Ground-state energy of a 6:1 mixture of parallel dipoles with Z = 1 and 26 in 2 dimensions

Classical parallel dipoles of the species P and Q, with moments Z = 1 and 26, fill a plane in the proportions 6:1. The pair energy is Z_i Z_j/r³. The dipoles are normal to the plane, and there is one per unit area on average. Bound E₀, the infimum of the energy per formula unit P₆Q over all periodic arrangements, with any cell.

Bounds are rounded outwards (lower ones down, upper ones up). Gaps and other differences come from the printed bounds.

Write 1/r³ = (2/√π) ∫ √τ exp(−τr²) dτ. Each Gaussian is nonnegative and so is its transform, so it contributes at least the larger of 0 and ½[(1024/7)π/τ − 682], from the mean density and ΣZ² = 682. They cross at τ = (512/2387)π. Integrating gives Onsager's smearing bound, E₀ ≥ (4π/3) × 682 × (512/2387)^(3/2) ≥ 283.7.

A crystal with the energy ε per particle at density 1 has ερ^(3/2) at density ρ. Coexisting crystals at equal pressure then have the mean energy ⟨ε^(2/5)⟩^(5/2), so the table gives ε^(2/5). It has the pure crystals and the best compounds tried (overall or for this composition), whose free parameters are tuned within a range.
formula | structure type | if unmixed | change | value, at most
P | triangular | – | – | 1.8163618
Q | triangular | – | – | 24.6139333
PQ | checkerboard | 13.2151476 | −0.15 | 13.0607250
P₂Q | centred honeycomb | 9.4155523 | −0.21 | 9.2014130
P₂Q | double rows (b/a = 2) | 9.4155523 | −0.21 | 9.2038767
P₃Q | centred kagome | 7.5157547 | −0.16 | 7.3582128
P₄Q | squares in squares | 6.3758761 | −0.22 | 6.1587235
P₆Q | triangles in triangles | 5.0731577 | −0.22 | 4.8516726
The lowest combination with the right composition is P₆Q, with E ≤ 362.9333. Here P₆Q is p6mm with a = 2.843, Q at (0, 0), P at (0.423, 0.846).

More generally, replace each pair energy by a smooth h_ij(r) that is no larger. If the matrix of Fourier transforms ĥ_ij(k) is positive semidefinite, the sum of h over all pairs and self-pairs is a sum of squares over k, so keeping k = 0 alone gives E₀ ≥ [Σ n_i n_j ĥ_ij(0)/7 − Σ n_i h_ii(0)]/2, where n = 6, 1. A semidefinite program takes h_ij as a Gaussian-smoothed pair energy plus a polynomial in r² times a Gaussian, and interval arithmetic verifies it. Its dual is the relaxed optimum, a set of neighbour shells (uncertified, and counted only above 0.02 neighbours) that no crystal need have. The table has the nearest shell of each kind of pair. Gaps are relative to the size of the upper bound.
method | P around P | Q around P | Q around Q | lower bound | gap | seconds (per Gaussian width)
Gaussians | – | – | – | 283.7 | 22% | –
degree 3 | 4.18 at 0.95 | 2.46 at 1.42 | – | 356.56 | 1.8% | 0.6
degree 7 | 2.99 at 0.78 | 2.13 at 1.47 | – | 362.311 | 0.17% | 1.3
degree 15 | 3.14 at 0.78 | 1.92 at 1.46 | 6.47 at 2.87 | 362.786 | 0.041% | 3.1
degree 25 | 3.16 at 0.78 | 1.91 at 1.46 | 6.02 at 2.84 | 362.8347 | 0.027% | 5.2
So 362.8347 ≤ E₀ ≤ 362.9333. For comparison, P₆Q has 3 P around P at 0.76, 2 Q around P at 1.47 and 6 Q around Q at 2.84.

Do the species mix? For one species with Z = 1 at density 1, the same method proves an energy ε of at least 4.4463725 per particle. By scaling, a fully separated state, whatever its crystals, has E ≥ 7[Σ n (Z²ε)^(2/5)/7]^(5/2) ≥ 405.7830, and the pure crystals above give E ≤ 405.7831. The combination above is lower, so mixing saves between 42.8497 and 42.9484 per formula unit.